Two qubits with XY exchange, and one mode with rotating-wave coupling

With Pauli matrices X, Y, Z and an untruncated oscillator a, in units of a's quantum,
H = 0.5Z₁ + Z₂ + X₁X₂ + Y₁Y₂ + a†a + [(0.4X₂ − 0.4iY₂)a† + h.c.].
Bound the ground energy E from below, by sums of squares and by constraints on the ground state's moments.

Bounds are rounded outwards (lower ones down, upper ones up). Gaps and percentages come from the printed numbers.

H is real and commutes with Z₁Z₂(−1)^(a†a). A Ritz state with up to 2 quanta gives E ≤ −2.21133443, which is S ≈ 0.150 below the uncoupled level at −2.0616. Dropping the square A†A with A = 0.4X₂ − 0.4iY₂ + a leaves −0.32 + 0.5Z₁ + 0.68Z₂ + X₁X₂ + Y₁Y₂, so E ≥ −2.3281, a gap of 0.78 S.

Any other squares A†A may be dropped too, if what remains acts on the qubits alone. Letting A combine a, a† and qubit operators of the same symmetry gives −2.2227, closing 90% of that gap. Further terms in A, the best pair first, with the runners-up in brackets:
Z₁a and Z₁a†: −2.21133444, 99.99999% closed (in their place, the pair with Z₁Z₂a would reach about −2.21133444 and that with Z₂a −2.21133444).

Pruned and rounded, such a certificate is H = R + Σ Qᵢⱼvᵢ†vⱼ, with Q positive semidefinite and given by its lower triangle:
v = (iY₂, X₁Z₂, Z₁X₂, iZ₁Y₂, a, a†, Z₁a, Z₁a†),
Q = [0.207; 0.361, 0.656; 0.176, 0.364, 0.292; −0.067, −0.159, −0.162, 0.101; −0.086, −0.156, −0.087, 0.038, 0.038; 0.086, 0.156, 0.087, −0.038, −0.037, 0.038; −0.022, 0.102, 0.337, −0.258, −0.024, 0.024, 0.907; 0.054, 0.102, 0.063, −0.03, −0.024, 0.024, 0.037, 0.017].
Expanding reproduces H's terms with oscillators, here up to adjoints:
X₂a: 0.337 + 0.063 = 0.4
iY₂a: 0.086 + 0.086 + 0.258 − 0.03 = 0.4
a†a: 0.038 + 0.038 + 0.907 + 0.017 = 1
X₁Z₂a: −0.156 + 0.156 = 0
iY₁Z₂a: −0.102 + 0.102 = 0
Z₁X₂a: −0.087 + 0.087 = 0
iZ₁Y₂a: 0.022 + 0.054 − 0.038 − 0.038 = 0
a²: −0.037 + 0.037 = 0
Z₁a²: −0.024 + 0.024 = 0
Z₁a†a: −2·0.024 + 2·0.024 = 0
What remains is R = −1.311 + 0.586Z₁ + 0.676Z₂ + 0.278X₁X₂ + 0.272Y₁Y₂ + 0.352Z₁Z₂, whose lowest eigenvalue gives E ≥ −2.222. This short version closes 91% of the first gap.

Allowing every A that is linear in the oscillator is the same as minimizing ⟨H⟩ over moments of degree 2 with all ⟨A†A⟩ ≥ 0, and gives −2.21133444. An eigenstate also has ⟨[H, O]⟩ = 0.
A ground state has ⟨O†[H, O]⟩ ≥ 0 as well, since O cannot lower its energy. One case limits the fourth moment:
O = a²: ⟨0.8X₂a†²a − 0.8iY₂a†²a + 2a†²a²⟩ ≤ 0.

With O running over the products whose commutator fits the degree, and ⟨Oᵢ†[H, Oⱼ]⟩ a positive matrix, these constraints leave the bound at −2.21133444, a gap of 6.7e-8 S, both at degree 2 (27 moments, 30 ms) and at degree 4 (65 moments, 70 ms). The solver's residuals are bounded with the ground state's ‖aᵏψ‖ ≤ 0.8ᵏ, which follows from taking those powers for O. Maximizing ⟨H⟩ under all the constraints gives E ≤ −2.2113344 with no trial state.

With ⟨H⟩ held below the Ritz bound, the squares and commutators of degree 4, with the limits on fourth moments, enclose these moments of the equal mixture of ground states:
moment | optimum with squares of degree 2 (uncertified) | proved
⟨Z₁⟩ | 0.057 | [0.0569, 0.0570]
⟨Z₂⟩ | −0.226 | [−0.2262, −0.2261]
⟨X₁X₂⟩ | −0.904 | [−0.9045, −0.9044]
⟨Y₁Y₂⟩ | −0.904 | [−0.9045, −0.9044]
⟨X₂a⟩ | −0.181 | [−0.1809, −0.1808]
⟨iY₂a⟩ | −0.181 | [−0.1809, −0.1808]
⟨a²⟩ | within 1e-4 of 0 | [−0.0001, 0.0001]
⟨a†a⟩ | 0.085 | [0.0845, 0.0846]